Two proposed lower bounds for W⁴²⁺

In atomic units and in the continuum, 32 electrons around a fixed charge 74 have H = Σ (pᵢ²/2 − 74/rᵢ) + Σ 1/rᵢⱼ, with 496 pairs. E is the lowest energy.
Test these claims.
(a) Bazley's projection gives a pair a repulsion of at least 1184/35, from ⟨r₁₂⟩ = 35/1184. With 496 pairs added to the bare shells, E ≥ −2738·(2 + 8/4 + 18/9 + 4/16) + 496·1184/35.
(b) 1/rᵢⱼ ≥ 1/(rᵢ + rⱼ) ≥ (1/rᵢ + 1/rⱼ)/4 reduces the nuclear charge by 31/4, and filling shells gives E ≥ −66.25²·(2 + 8/4 + 18/9 + 4/16)/2.

Final and intermediate bounds are rounded outwards (lower ones down, upper ones up) unless marked otherwise. The gap comes from the printed bounds.

1. A trial state. For this bound, take the filling 1s² 2p⁶ 2s² 3d¹⁰ 3s² 3p⁶ 4f⁴, which needn't be the atom's own. Average over determinants and drop exchange. By Newton's theorem each pair repels by at most ⟨1/r⟩ of its later member, so each subshell sees a point charge Z* and can be hydrogenic. Within a nodeless one there is a further factor 1 − C(4n, 2n)/16ⁿ, at most 5/8 for 1s, 0.73 for 2p, 0.78 for 3d and 0.81 for 4f. Some combination of hydrogenic 2p and 3p is orthogonal to the 2p already chosen, and serves as 3p with energy at most −Z*²/18; likewise for 2s and 3s.
1s²: Z* = 74 − 5/16 = 73.6875, energy −2·73.6875²/2 ≤ −5429
2p⁶: Z* = 74 − 2 − 2.5·0.73 = 70.175, energy −6·70.175²/8 ≤ −3693
2s²: Z* = 74 − 8 − 0.5 = 65.5, energy −2·65.5²/8 ≤ −1072
3d¹⁰: Z* = 74 − 10 − 4.5·0.78 = 60.49, energy −10·60.49²/18 ≤ −2032
3s²: Z* = 74 − 20 − 0.5 = 53.5, energy −2·53.5²/18 ≤ −318
3p⁶: Z* = 74 − 22 − 2.5 = 49.5, energy −6·49.5²/18 ≤ −816
4f⁴: Z* = 74 − 28 − 1.5·0.81 = 44.785, energy −4·44.785²/32 ≤ −250
The sum gives E ≤ −13610.

2. A bound that holds. Without repulsion the levels −2738/n² fill as 2, 8, 18, 4, so E ≥ −2738·(2 + 8/4 + 18/9 + 4/16) = −34225/2 ≥ −17113.

3. The claims.
(a) comes to −334 (rounded down), and is false: the trial state lies at least 13276 below it. The projection only counts pairs with both electrons in 1s, and at most one of the 496 is there.
(b) comes to about −13716, which the bounds here don't decide, though a numerical estimate of E, −14142 (uncertified), is below it. The argument fails. The second inequality is reversed: at the radii 1/74 and 16/74 its sides are 4.35 and 19.7.

Result: −17113 ≤ E ≤ −13610. The gap is 25.7% of the trial state's total binding, 13610.